Certifying the spin gap of a ring of 12 sites in the Hubbard model

The 12 sites have one orbital each, and the 12 bonds are 1–2–…–12 and 1–12. The Hamiltonian is H = −t Σ hᵢⱼ + U Σ nᵢ↑nᵢ↓, where hᵢⱼ = Σσ (c†ᵢσ cⱼσ + h.c.) hops along a bond. Here t = 1 and U = 6, so energies are in units of t.

For 11 electrons in this finite lattice model, E(S) is the lowest energy with total spin S. Which spin lies lowest, and by how much?

Bounds are rounded outwards (lower ones down, upper ones up). Gaps and percentages come from the rounded numbers.

The one-electron levels are ±2, ±1.732 (twice), ±1 (twice) and 0 (twice), so 11 free electrons leave an open shell, with one in the two orbitals at 0. That level is spanned by |1⟩ − |3⟩ + |5⟩ − |7⟩ + |9⟩ − |11⟩ and |2⟩ − |4⟩ + |6⟩ − |8⟩ + |10⟩ − |12⟩, which share no site. The table has the first four of the six possible spins.

S | multiplets | free electrons | E(S) ≤ (Lanczos vector)
1/2 | 339,768 | −14.93 | −6.452
3/2 | 283,140 | −13.93 | −6.045
5/2 | 94,380 | −11.93 | −5.253
7/2 | 13,728 | −9.20 | −4.311

The trial states suggest Δ = E(3/2) − E(1/2) ≈ 0.407, but a positive lower bound on Δ needs a lower bound on E(3/2) above −6.452. We minimize ⟨H⟩ over moments for which ⟨A†B⟩ is a positive semidefinite matrix, and verify the dual solution in interval arithmetic. The sector enters as ⟨A†Z⟩ = 0 for Z = Σnᵢ − 11 and the total Sᶻ − S and S⁺, which annihilate a multiplet's top state. Moments are averaged over the 24 permutations of the sites that preserve H. Rung 0 draws A and B from 1, cᵢσ, nᵢ, nᵢ↑nᵢ↓, cᵢ↑cᵢ↓ and the spins Sᵢ, and each later rung adds a family, all together with adjoints, spin-rotated images and i ↔ j.

rung | added | moments | seconds | E(1/2) ≥ | E(3/2) ≥ | Δ ≥ | Δ ≤
0 | – | 63 and 63 | 0.1 | −14.929 | −13.929 | −7.477 | 8.884
1 | nᵢ↓cᵢ↑ on the 12 sites | 87 and 87 | 0.2 | −8.231 | −7.877 | −1.425 | 2.186
2 | Sᶻᵢcⱼ↑ + S⁻ᵢcⱼ↓ on the 12 bonds | 162 and 162 | 0.4 | −7.491 | −7.037 | −0.585 | 1.446
3 | Sᶻᵢcₖ↑ + S⁻ᵢcₖ↓ on the 12 pairs i, k two bonds apart | 281 and 281 | 1.1 | −7.283 | −6.901 | −0.449 | 1.238
4 | Sᶻᵢ(nⱼ↓ − ½)cⱼ↑ + S⁻ᵢ(nⱼ↑ − ½)cⱼ↓ on the 12 bonds | 426 and 426 | 2.2 | −7.057 | −6.697 | −0.245 | 1.012
5 | c†ᵢσ cⱼσ′ and cᵢσ cⱼσ′ on the 12 bonds | 540 and 540 | 3.2 | −7.025 | −6.631 | −0.179 | 0.980
6 | three-site density matrices, ρ ⪰ 0 on the 12 connected triples | 592 and 592 | 3.5 | −6.854 | −6.408 | 0.044 | 0.809
7 | nᵢcⱼ↑ on the 12 bonds | 761 and 761 | 6.4 | −6.834 | −6.389 | 0.063 | 0.789

Rung 6 is the first to prove Δ > 0, and the last bracket is 178% as wide as the expected gap. For the other spins, rung 2 without the condition on S⁺ gives E(S) ≥ −6.137 for all S ≥ 5/2. So the ground state is a doublet, and these bounds put every other spin at least 0.063 higher. The differences of each rung's two lower bounds, 0.354, 0.454, 0.382, 0.360, 0.394, 0.446 and 0.445 from rung 1 on, are only estimates. At rung 7, a rotation-invariant mixture with only ⟨S²⟩ ≥ 15/4 has 370 moments and gives E(3/2) ≥ −6.846, a loss of 0.457. Keeping Sᶻ = 3/2 but dropping the condition on S⁺ gives −6.389, with no loss at these digits.

Some uncertified moments at rung 7, beside the symmetry-averaged trial states', are:

moment | S = 1/2, optimum | S = 1/2, trial | S = 3/2, optimum | S = 3/2, trial
⟨Sᶻ₁⟩ | 0.042 | 0.042 | 0.125 | 0.125
⟨h₁₂⟩ | 0.887 | 0.842 | 0.826 | 0.781
electrons per orbital at −1.732 | 1.715 | 1.680 | 1.689 | 1.648
electrons per orbital at −1.000 | 1.563 | 1.546 | 1.342 | 1.306
electrons per orbital at 0.000 | 0.712 | 0.648 | 0.883 | 0.921
electrons per orbital at 1.000 | 0.258 | 0.348 | 0.343 | 0.313
electrons per orbital at 1.732 | 0.245 | 0.290 | 0.235 | 0.322

For other values of U the first rungs give these lower bounds on Δ.

U | E(1/2) ≤ | E(3/2) ≤ | difference | rung 1 | rung 2 | rung 3 | rung 4 | rung 5 | rung 6 | rung 7
−8 | −45.478 | −39.910 | 5.568 | 3.232 | 3.894 | 4.079 | 4.486 | 4.488 | 4.840 | 4.883
−2 | −20.727 | −19.234 | 1.493 | 0.768 | 0.890 | 0.945 | 1.070 | 1.100 | 1.205 | 1.232
1 | −12.627 | −11.773 | 0.854 | 0.532 | 0.652 | 0.684 | 0.722 | 0.724 | 0.749 | 0.761
2 | −10.727 | −9.991 | 0.736 | −0.040 | 0.288 | 0.338 | 0.422 | 0.431 | 0.483 | 0.505
4 | −8.041 | −7.500 | 0.541 | −0.949 | −0.281 | −0.179 | −0.029 | 0.010 | 0.148 | 0.170
8 | −5.478 | −5.159 | 0.319 | −1.656 | −0.731 | −0.568 | −0.328 | −0.252 | 0.021 | 0.039
16 | −3.809 | −3.646 | 0.163 | −1.866 | −0.887 | −0.670 | −0.383 | −0.296 | 0.008 | 0.020